CH⁶⁺ at a bond length of 5, lowest δ state: bounding the mean distance from the nucleus of charge 1 from both sides by a moment bootstrap

An electron moves around two fixed nuclei on the z axis: A, of charge 6, at z = −2.5, and B, of charge 1, at z = 2.5. Its distances are a from A and b from B. E is the lowest level with angular momentum 2 about the z axis. In atomic units, without the constant Coulomb energy between A and B,
  H = −∇²/2 + V, with V = −6/a − 1/b.
Take it as known from a trial state that E ≤ −2.19298. The trial state's other means are not bounds, however. The task is to bound the mean distance from the nucleus of charge 1 in the exact state, without a basis set.

Use the prolate spheroidal coordinates λ = (a + b)/5 and μ = (a − b)/5, and let p = λ² − μ², so that λ ≥ 1, −1 ≤ μ ≤ 1 and V = 2μ/p − 14λ/(5p). The lowest state is unique and has no nodes beyond those that its symmetry forces, so it is χ times a function of λ and μ, where χ = (x + iy)². As ∇²χ = 0, ∇²(χf) = χΔf, where Δf = ∇²f + 2∇χ·∇f/χ. Then
  |∇λ|² = 4(λ² − 1)/(25p), |∇μ|² = 4(1 − μ²)/(25p), ∇λ·∇μ = 0, Δλ = 24λ/(25p), Δμ = −24μ/(25p).
The quantity to bound is the mean of O = 5λ/2 − 5μ/2. In the trial state, which comes from a large variational calculation, this mean is about 5.256 (computed).

Let ψ be the lowest state, ⟨X⟩ the mean of X with weight |ψ|², and g = ∇ ln(ψ/χ). For any function f, ⟨f(H − E)⟩ = 0, which after integrating by parts reads
  ⟨f|g|²/2 + f(V − E) − Δf/4⟩ = 0.
For any vector field Y, integrating by parts gives
  ⟨Y·g + div Y/2⟩ = 0,
where div includes the weight |χ|², so that div(h∇v) = ∇h·∇v + hΔv. Here Y and ∇f must stay bounded near the charges, have no jumps, and grow at most like a power, so that no boundary term is left. The bootstrap keeps a few of these identities, forgets that they come from a wave function, and allows any probability distribution of the configuration and of g that satisfies them. The bound is the most extreme mean of any allowed distribution. An identity that this distribution already satisfies can't improve it alone. One that it violates may not either, if other distributions tie with it. To prove a bound, add the identities with multipliers, so that f and Y become sums. Completing the square in g gives
  ⟨f(V − E) − Δf/4 + div Y/2 − |Y|²/(2f)⟩ ≤ 0, provided that f ≥ 0.
As f ≥ 0, this stays true with E raised to −2.19298. Call the function in these brackets U. Then if O + U ≥ C everywhere, ⟨O⟩ ≥ C, and if O − U ≤ C everywhere, ⟨O⟩ ≤ C. “Proved” means that this was verified rigorously for all configurations by Bernstein subdivision. Proved bounds are rounded outwards. Limits are for ε → 0⁺, and a vanishing probability can still add to a mean that is large there. The distributions are rounded, so they meet even the kept identities only to within about 3% of their terms.

Each round scans a list of 26 simple identities (27 for the upper bound) for single additions, taking each f with its matching Y. It also looks for groups, by adding all the identities up to some degree and, if they gain, dropping the least useful in turn. It sets aside additions that gain too little, are numerically doubtful, or would bring more than 6 new identities or 14 in all. Of the rest it keeps the one with the largest estimate of ln(old gap/new gap)/(n + 1), even if another has a better bound. Here n is the number of identities added, and the gap is to the trial state's mean of O. Any other additions shown are picked afterwards, and only if their bounds are worse and don't nearly tie. The tests on the distributions also come afterwards, and play no part in the choice.

First the lower bound. Start with (1) and (2):
  (1) f = 1: ⟨|g|²⟩/2 + 2⟨μ/p⟩ − 14⟨λ/p⟩/5 − E = 0.
  (2) Y = ∇λ: ⟨∇λ·g⟩ + 12⟨λ/p⟩/25 = 0.
With f = 0.1 and Y = ∇λ, ⟨O⟩ ≥ 0.8 is proved.
The allowed distribution with the smallest ⟨O⟩ is about this one (computed), which no wave function has:
  probability 1 at λ = 1.34, μ = 1 (on the axis, 0.85 from B), with g = −10∇λ
  probability 3.3ε at λ = 1, μ = ε − 1 (at A), with g = −10∇λ

Round 1. Some of the candidate identities, tested on this distribution with E = −2.19298:
  (3) Y = λ∇μ: ⟨λ∇μ·g⟩ − 12⟨λμ/p⟩/25 = 0.
    Here the left side is 0 − 0.0164 ≈ −0.0164.
  (4) Y = μ∇μ: ⟨μ∇μ·g⟩ + 2⟨1/p⟩/25 − 14⟨μ²/p⟩/25 = 0.
    Here the left side is 0 + 0.23 − 1.63 ≈ −1.40.
  (5) f = λ: ⟨λ|g|²⟩/2 − 6⟨λ/p⟩/25 − 14⟨λ²/p⟩/5 + 2⟨λμ/p⟩ − E⟨λ⟩ = 0.
    Here the left side is 10.7 − 0.8 − 10.9 + 0.07 + 2.9 ≈ 2.0.
  (6) Y = λ∇λ: ⟨λ∇λ·g⟩ + 14⟨λ²/p⟩/25 − 2⟨1/p⟩/25 = 0.
    Here the left side is −2.14 + 2.19 − 0.23 ≈ −0.18.
Adding identities to those kept so far would give (computed):
  (3): no gain (meaning under about 1% of what is left to gain)
  (4): ⟨O⟩ ≥ 4.5
  (5) and (6): ⟨O⟩ ≥ 2.2
Keep (4). With f = 2.8 and Y = 16∇λ − 15μ∇μ, ⟨O⟩ ≥ 4.52 is proved.
The allowed distribution with the smallest ⟨O⟩ is about this one (computed), which no wave function has:
  probability 0.77 at λ = 1.22, μ = −0.73 (1.2 from A), with g = −5.71∇λ − 3.91∇μ
  probability 0.23 at λ = 2, μ = 0.7 (3.3 from B), with g = −5.71∇λ + 3.75∇μ

Round 2. Some of the candidate identities, tested on this distribution with E = −2.19298:
  (5) as above.
    Here the left side is 2.91 − 0.27 − 4.09 − 1.25 + 3.07 ≈ 0.37.
  (6) as above.
    Here the left side is −0.798 + 0.818 − 0.070 ≈ −0.050.
  (7) Y = ∇μ: ⟨∇μ·g⟩ − 12⟨μ/p⟩/25 = 0.
    Here the left side is −0.215 + 0.260 ≈ 0.045.
  (8) Y = μ∇λ: ⟨μ∇λ·g⟩ + 12⟨λμ/p⟩/25 = 0.
    Here the left side is 0.137 − 0.300 ≈ −0.163.
  (3) as above.
    Here the left side is −0.247 + 0.300 ≈ 0.053.
Adding identities to those kept so far would give (computed):
  (5) and (6): ⟨O⟩ ≥ 4.63
  (7): ⟨O⟩ ≥ 4.64
  (8): ⟨O⟩ ≥ 4.71
  (3): ⟨O⟩ ≥ 4.59
  (3) and (8): ⟨O⟩ ≥ 4.89
Keep (3) and (8). With f = 3.7 and Y = (17 − 5μ)∇λ + (8λ − 7.5μ)∇μ, ⟨O⟩ ≥ 4.87 is proved.
The allowed distribution with the smallest ⟨O⟩ is about this one (computed), which no wave function has:
  probability 0.95 at λ = 1.3, μ = −0.73 (1.4 from A), with g = −5.58∇λ − 4.29∇μ
  probability 0.05 at λ = 1.57, μ = 1 (on the axis, 1.4 from B), with g = −3.24∇λ − 1.37∇μ

Round 3. Some of the candidate identities, tested on this distribution with E = −2.19298:
  (9) f = μ: ⟨μ|g|²⟩/2 + 6⟨μ/p⟩/25 − 14⟨λμ/p⟩/5 + 2⟨μ²/p⟩ − E⟨μ⟩ = 0.
    Here the left side is −1.40 − 0.14 + 2.03 + 0.94 − 1.41 ≈ 0.02.
  (5) as above.
    Here the left side is 2.63 − 0.27 − 4.12 − 1.45 + 2.88 ≈ −0.33.
  (6) as above.
    Here the left side is −0.698 + 0.824 − 0.068 ≈ 0.058.
  (10) Y = μ²∇μ: ⟨μ²∇μ·g⟩ + 4⟨μ/p⟩/25 − 16⟨μ³/p⟩/25 = 0.
    Here the left side is −0.140 − 0.090 + 0.183 ≈ −0.047.
  (7) as above.
    Here the left side is −0.263 + 0.271 ≈ 0.008.
  (11) f = μ²: ⟨μ²|g|²⟩/2 − 2⟨1/p⟩/25 + 14⟨μ²/p⟩/25 − 14⟨λμ²/p⟩/5 + 2⟨μ³/p⟩ − E⟨μ²⟩ = 0.
    Here the left side is 1.09 − 0.07 + 0.26 − 1.74 − 0.57 + 1.22 ≈ 0.19.
  (12) Y = μ²∇λ: ⟨μ²∇λ·g⟩ + 12⟨λμ²/p⟩/25 = 0.
    Here the left side is −0.295 + 0.299 ≈ 0.004.
Adding identities to those kept so far would give (computed):
  (5), (6) and (9): ⟨O⟩ ≥ 5.06
  (9): ⟨O⟩ ≥ 4.89
  (10): ⟨O⟩ ≥ 4.96
  (7): ⟨O⟩ ≥ 4.93
  (11) and (12): ⟨O⟩ ≥ 4.96
Keep (5), (6) and (9). Leaving one of them out would give, for example (computed):
  (5) and (6) alone: ⟨O⟩ ≥ 5.01
  (5) and (9) alone: ⟨O⟩ ≥ 4.89
With f = 2.9 + 3.293λ − 4μ and Y = (10.7 + 20λ − 25μ)∇λ + (20λ − 26.3μ)∇μ, ⟨O⟩ ≥ 5.056 is proved.
The allowed distribution with the smallest ⟨O⟩ is about this one (computed), which no wave function has:
  probability 0.946 at λ = 1.31, μ = −0.74 (1.4 from A), with g = −5.45∇λ − 4.49∇μ
  probability 0.049 at λ = 1.47, μ = 0.82 (1.6 from B), with g = −4.39∇λ − 1.76∇μ
  probability 0.005 at λ = 1, μ = 0.6 (between A and B, 1.0 from B), with g = −4.14∇λ − 1.1∇μ
  probability 0.049ε at λ = 1/ε + 1, μ = 0 (far away, in the midplane), with g = −6.07∇λ − 6.07∇μ

Round 4. Some of the candidate identities, tested on this distribution with E = −2.19298:
  (7) as above.
    Here the left side is −0.267 + 0.272 ≈ 0.005.
  (11) as above.
    Here the left side is 1.12 − 0.07 + 0.26 − 1.73 − 0.62 + 1.21 ≈ 0.17.
  (12) as above.
    Here the left side is −0.295 + 0.296 ≈ 0.001.
  (13) f = λ²: ⟨λ²|g|²⟩/2 + 2⟨1/p⟩/25 − 14⟨λ²/p⟩/25 − 14⟨λ³/p⟩/5 + 2⟨λ²μ/p⟩ − E⟨λ²⟩ = 0.
    Here the left side tends to +∞.
  (10) as above.
    Here the left side is −0.146 − 0.091 + 0.197 ≈ −0.040.
Adding identities to those kept so far would give (computed):
  (7): ⟨O⟩ ≥ 5.065
  (7), (10), (11), (12) and (13): ⟨O⟩ ≥ 5.243
  (11) and (12): ⟨O⟩ ≥ 5.098
Keep (7), (10), (11), (12) and (13). Leaving one of them out would give, for example (computed):
  (7), (11), (12) and (13) alone: ⟨O⟩ ≥ 5.185
  (7), (10), (11) and (12) alone: ⟨O⟩ ≥ 5.165
With f = 32.8302 − 3.09λ − 10.4μ + 0.24λ² − 11.3μ² and Y = (156.967 − 7λ − 56.04μ − 59.7μ²)∇λ + (146 − 14.2λ − 77.52μ − 60μ²)∇μ, ⟨O⟩ ≥ 5.2423 is proved.

Now the upper bound. Start with (1) and (2).
No bound is found with these alone, so the search first adds (4) and (5).
With f = 0.2 + 1.2λ and Y = 8∇λ − 13μ∇μ, ⟨O⟩ ≤ 5.98 is proved.
The allowed distribution with the largest ⟨O⟩ is about this one (computed), which no wave function has:
  probability 0.85 at λ = 1.38, μ = −0.78 (1.5 from A), with g = −4.31∇λ − 5.46∇μ
  probability 0.15 at λ = 2.5, μ = −1 (on the axis, 3.8 from A), with g = −2.5∇λ − 4.06∇μ
  probability 0.028ε at λ = 1/ε + 1, μ = 0 (far away, in the midplane), with g = 0

Round 1. Some of the candidate identities, tested on this distribution with E = −2.19298:
  (9) as above.
    Here the left side is −1.24 − 0.13 + 2.18 + 0.86 − 1.78 ≈ −0.11.
  (8) as above.
    Here the left side is 0.379 − 0.373 ≈ 0.006.
  (3) as above.
    Here the left side is −0.310 + 0.373 ≈ 0.063.
  (7) as above.
    Here the left side is −0.224 + 0.259 ≈ 0.035.
  (14) Y = λμ∇λ: ⟨λμ∇λ·g⟩ + 14⟨λ²μ/p⟩/25 − 2⟨μ/p⟩/25 = 0.
    Here the left side is 0.590 − 0.646 + 0.043 ≈ −0.013.
  (6) as above.
    Here the left side is −0.714 + 0.799 − 0.055 ≈ 0.030.
Adding identities to those kept so far would give (computed):
  (7): ⟨O⟩ ≤ 5.69
  (14): no gain
  (3), (6), (8) and (9): ⟨O⟩ ≤ 5.31
  (8): ⟨O⟩ ≤ 5.94
  (3): ⟨O⟩ ≤ 5.63
Keep (3), (6), (8) and (9). Leaving one of them out would give, for example (computed):
  (3), (8) and (9) alone: ⟨O⟩ ≤ 5.52
  (6), (8) and (9) alone: ⟨O⟩ ≤ 5.78
With f = 0.528 + 7.014λ − 7.33μ and Y = (8.52 + 33.6λ − 35μ)∇λ + (35λ − 36.5μ)∇μ, ⟨O⟩ ≤ 5.31 is proved.
The allowed distribution with the largest ⟨O⟩ is about this one (computed), which no wave function has:
  probability 0.979 at λ = 1.35, μ = −0.74 (1.5 from A), with g = −5.17∇λ − 4.82∇μ
  probability 0.011 at λ = 1, μ = −0.88 (between A and B, 0.30 from A), with g = −5.21∇λ − 4.8∇μ
  probability 0.007 at λ = 1.1, μ = 1 (on the axis, 0.25 from B), with g = −11.5∇λ − 2.2∇μ
  probability 0.003 at λ = 20, μ = 1 (on the axis, 48 from B), with g = −4.84∇λ − 4.97∇μ

Round 2. Some of the candidate identities, tested on this distribution with E = −2.19298:
  (12) as above.
    Here the left side is −0.301 + 0.308 ≈ 0.007.
  (7) as above.
    Here the left side is −0.276 + 0.277 ≈ 0.001.
  (10) as above.
    Here the left side is −0.153 − 0.092 + 0.199 ≈ −0.046.
Adding identities to those kept so far would give (computed):
  (12): ⟨O⟩ ≤ 5.300
  (7): no gain
  (10): ⟨O⟩ ≤ 5.271
Keep (10). With f = −0.257 + 5.436λ − 4.44μ and Y = (4.3 + 25.3λ − 20μ)∇λ + (26λ − 22.1μ − μ²)∇μ, ⟨O⟩ ≤ 5.2718 is proved.
The allowed distribution with the largest ⟨O⟩ is about this one (computed), which no wave function has:
  probability 0.877 at λ = 1.33, μ = −0.67 (1.7 from A), with g = −5.16∇λ − 4.92∇μ
  probability 0.12 at λ = 1.34, μ = −1 (on the axis, 0.85 from A), with g = −5.08∇λ − 4.88∇μ
  probability 0.002 at λ = 1.14, μ = 1 (on the axis, 0.35 from B), with g = −8.76∇λ − 4.36∇μ
  probability 0.001 at λ = 50, μ = 1 (on the axis, 120 from B), with g = −4.68∇λ − 4.78∇μ

Round 3. Some of the candidate identities, tested on this distribution with E = −2.19298:
  (12) as above.
    Here the left side is −0.290 + 0.291 ≈ 0.001.
  (7) as above.
    Here the left side is −0.288 + 0.283 ≈ −0.005.
  (15) Y = μ³∇μ: ⟨μ³∇μ·g⟩ + 6⟨μ²/p⟩/25 − 18⟨μ⁴/p⟩/25 = 0.
    Here the left side is 0.087 + 0.109 − 0.210 ≈ −0.014.
Adding identities to those kept so far would give (computed):
  (12): no gain
  (7): ⟨O⟩ ≤ 5.2699
  (15): ⟨O⟩ ≤ 5.2633
Keep (15). With f = −0.3563 + 5.646λ − 4.264μ and Y = (3.93 + 26.4λ − 19μ)∇λ + (27λ − 20.8μ − 1.5μ² − 0.6μ³)∇μ, ⟨O⟩ ≤ 5.2637 is proved.
The allowed distribution with the largest ⟨O⟩ is about this one (computed), which no wave function has:
  probability 0.732 at λ = 1.44, μ = −0.75 (1.7 from A), with g = −5.12∇λ − 4.91∇μ
  probability 0.18 at λ = 1.17, μ = −0.44 (1.8 from A), with g = −5.31∇λ − 4.98∇μ
  probability 0.088 at λ = 1.14, μ = −0.91 (0.58 from A), with g = −5.15∇λ − 4.91∇μ

Round 4. Some of the candidate identities, tested on this distribution with E = −2.19298:
  (7) as above.
    Here the left side is −0.290 + 0.288 ≈ −0.002.
  (13) as above.
    Here the left side is 3.85 + 0.07 − 0.82 − 5.51 − 2.13 + 4.12 ≈ −0.42.
  (16) f = λμ: ⟨λμ|g|²⟩/2 + 2⟨λμ²/p⟩ − 14⟨λ²μ/p⟩/5 − E⟨λμ⟩ = 0.
    Here the left side is −2.00 + 1.21 + 2.99 − 2.14 ≈ 0.06.
  (14) as above.
    Here the left side is 0.533 − 0.597 + 0.048 ≈ −0.016.
Adding identities to those kept so far would give (computed):
  (7) and (13): ⟨O⟩ ≤ 5.2614
  (14) and (16): ⟨O⟩ ≤ 5.2630
Keep (7) and (13). Leaving one of them out would give, for example (computed):
  (7) alone: ⟨O⟩ ≤ 5.2631
  (13) alone: ⟨O⟩ ≤ 5.2625
With f = 5.6713 + 4.974λ − 5.09μ + 0.04λ² and Y = (33.386 + 24λ − 23μ)∇λ + (28 + 24λ − 27.47μ − 3.4μ² − 1.3μ³)∇μ, ⟨O⟩ ≤ 5.2616 is proved.

Together, 5.2423 ≤ ⟨O⟩ ≤ 5.2616.